A spin-5 Bose gas with collision energies 0, 3, 7, 6, 4, 7: bounds for all particle numbers

N bosons of spin f = 5 share one spatial mode, so each has 11 states. With n_F the number of pairs of total spin F = 0, 2, 4, 6, 8, 10,
H = 3 n₂ + 7 n₄ + 6 n₆ + 4 n₈ + 7 n₁₀.
Bound the ground-state energy E_N for every N, and the energy per pair e = lim 2E_N/N².

Bounds are rounded outwards (lower ones down, upper ones up), and the certificate's constant and x_F terms down. Gaps and percentages come from the printed numbers, and pair fractions are rounded to sum to 1.

The energy per pair is linear in the fractions x_F of pairs with each F, and any condensate bounds it from above. In one Zeeman state the x_F are squared Clebsch–Gordan coefficients, and the energies are about 7 for |5⟩, 5.579 for |4⟩, 5.913 for |3⟩, 6.208 for |2⟩, 5.594 for |1⟩ and 5.214 for |0⟩. The lowest has x = (1/11, 50/429, 18/143, 80/561, 490/2717, 15876/46189). Among all superpositions of two Zeeman states, the following have the two lowest interior minima. The state √p |4⟩ + √(1 − p) |−3⟩ has at most (106/19) p² + (9549/1615) (1 − p)² + 9.1587 p(1 − p), which is at most 5.151 at p = 0.572. The state √p |3⟩ + √(1 − p) |−3⟩ has at most (9549/1615) p² + (9549/1615) (1 − p)² + 8.7825 p(1 − p), which is at most 5.152 at p = 1/2. Varying all 11 amplitudes gives e ≤ 5.076, with x ≈ (0.001, 0.174, 0.002, 0.292, 0.309, 0.222).

For k = 1, …, 10, the rank-k multipole's square, N + 2 Σ R_k(F) n_F with the 6j symbol R_k(F) = 11{5 5 F; 5 5 k}, isn't negative. So G_k = Σ R_k(F) x_F ≥ −1/(N − 1), which tends to 0. Minimizing over the x_F under such conditions bounds e from below. Start from e ≥ 0 at x₀ = 1, and each time impose the violated one that gains most. Only the closest runners-up are named, and bounds come from the unrounded minima.
1. G₃ = (−2730 x₀ − 1232 x₂ + 805 x₄ + 1036 x₆ − 924 x₈ + 900 x₁₀)/2730 is −1 there. Imposing G₃ ≥ 0 gives e ≥ 4.349, at x₀ = 74/269 and x₆ = 195/269. In its place, G₁ (which was −1.0) would give 3.333, G₉ (which was −1.0) would give 2.689 and G₅ (which was −1.0) would give 2.629.
2. G₁ = (−30 x₀ − 27 x₂ − 20 x₄ − 9 x₆ + 6 x₈ + 25 x₁₀)/30 is −0.493 there. Imposing G₁ ≥ 0 gives e ≥ 4.866, at x₀ = 20/77, x₆ = 75/238 and x₁₀ = 159/374. In its place, G₅ (which was −0.55) would give 4.866, G₉ (which was −0.18) would give 4.518 and G₇ (which was −0.0084) would give 4.354.
3. G₅ = (−156 x₀ + 22 x₂ + 40 x₄ − 59 x₆ + 66 x₈ + 9 x₁₀)/156 is −0.354 there. Imposing G₅ ≥ 0 gives e ≥ 4.964, at x₀ ≈ 0.036, x₆ ≈ 0.424, x₈ ≈ 0.453 and x₁₀ ≈ 0.087. In its place, G₉ (which was −0.22) would give 4.955.
4. G₂ = (390 x₀ + 277 x₂ + 60 x₄ − 149 x₆ − 174 x₈ + 225 x₁₀)/390 is −0.28 there. Imposing G₂ ≥ 0 gives e ≥ 5.031, at x₀ ≈ 0.036, x₂ ≈ 0.126, x₆ ≈ 0.318, x₈ ≈ 0.298 and x₁₀ ≈ 0.222.
All 10 now hold. As Σ x_F = 1,
3 x₂ + 7 x₄ + 6 x₆ + 4 x₈ + 7 x₁₀ ≥ 5.0312 + 3.975 G₃ + 0.5704 G₁ + 0.7294 G₅ + 0.2436 G₂ + 0.9524 x₄,
so for every N, 5.0312 N(N − 1) − 5.5184 N ≤ 2E_N ≤ 5.076 N(N − 1). This certificate is rounded.

Unrounded, the best condensate has, for k ≤ 8, G₁ ≈ 0, G₂ ≈ 0.0032, G₃ ≈ 0, G₄ ≈ 0.15, G₅ ≈ 0.057, G₆ ≈ 0.018, G₇ ≈ 0.25, G₈ ≈ 0.040. With its energy rounded up to 5.076, the excess of 0.0448 over 5.0312 comes from the certificate's terms (multiplier times value in the unrounded state), led by 0.7294·0.0570 for G₅ (93%) and 0.9524·0.00156 for x₄ (3%). The other 4% is rounding and smaller terms.

Any q of the bosons have at least the q-particle ground energy, so that energy per pair also bounds e. It can be taken for the plain H, or after subtracting the best multiples of the G_k.
q | levels | e ≥, plain | e ≥, with G_k | gap | time
2 | 6 | 0.000 | 5.031 | 8.3% | 1 ms
3 | 18 | 3.450 | 5.039 | 6.8% | 0.1 s
4 | 55 | 3.450 | 5.039 | 6.8% | 0.3 s
6 | 338 | 4.138 | 5.046 | 5.5% | 1 s
Gaps are shares of 371/66 − 5.076, the gain over the mean pair energy. So 5.046 ≤ e ≤ 5.076, with the lower bound from the row q = 6, whose own certificate isn't printed. With the energy capped at that upper bound, the linear program proves that the optimal condensate has x₀ ≤ 0.057 and a spin per boson, √(30 G₁), of at most 1.46.

At finite N, the bounds on E_N are:
N | ≥ (same certificate) | ≥ (linear program at this N) | ≤ (diagonalization) | ≤ (condensate)
5 | 36.5 | 37.2 | 41.4 | 50.8
6 | 58.9 | 59.5 | 62.1 | 76.2
8 | 118.8 | 119.1 | 124.2 | 142.2
9 | 156.2 | 156.3 | 165.5 | 182.8
12 | 298.9 | 298.9 | 310.2 | 335.1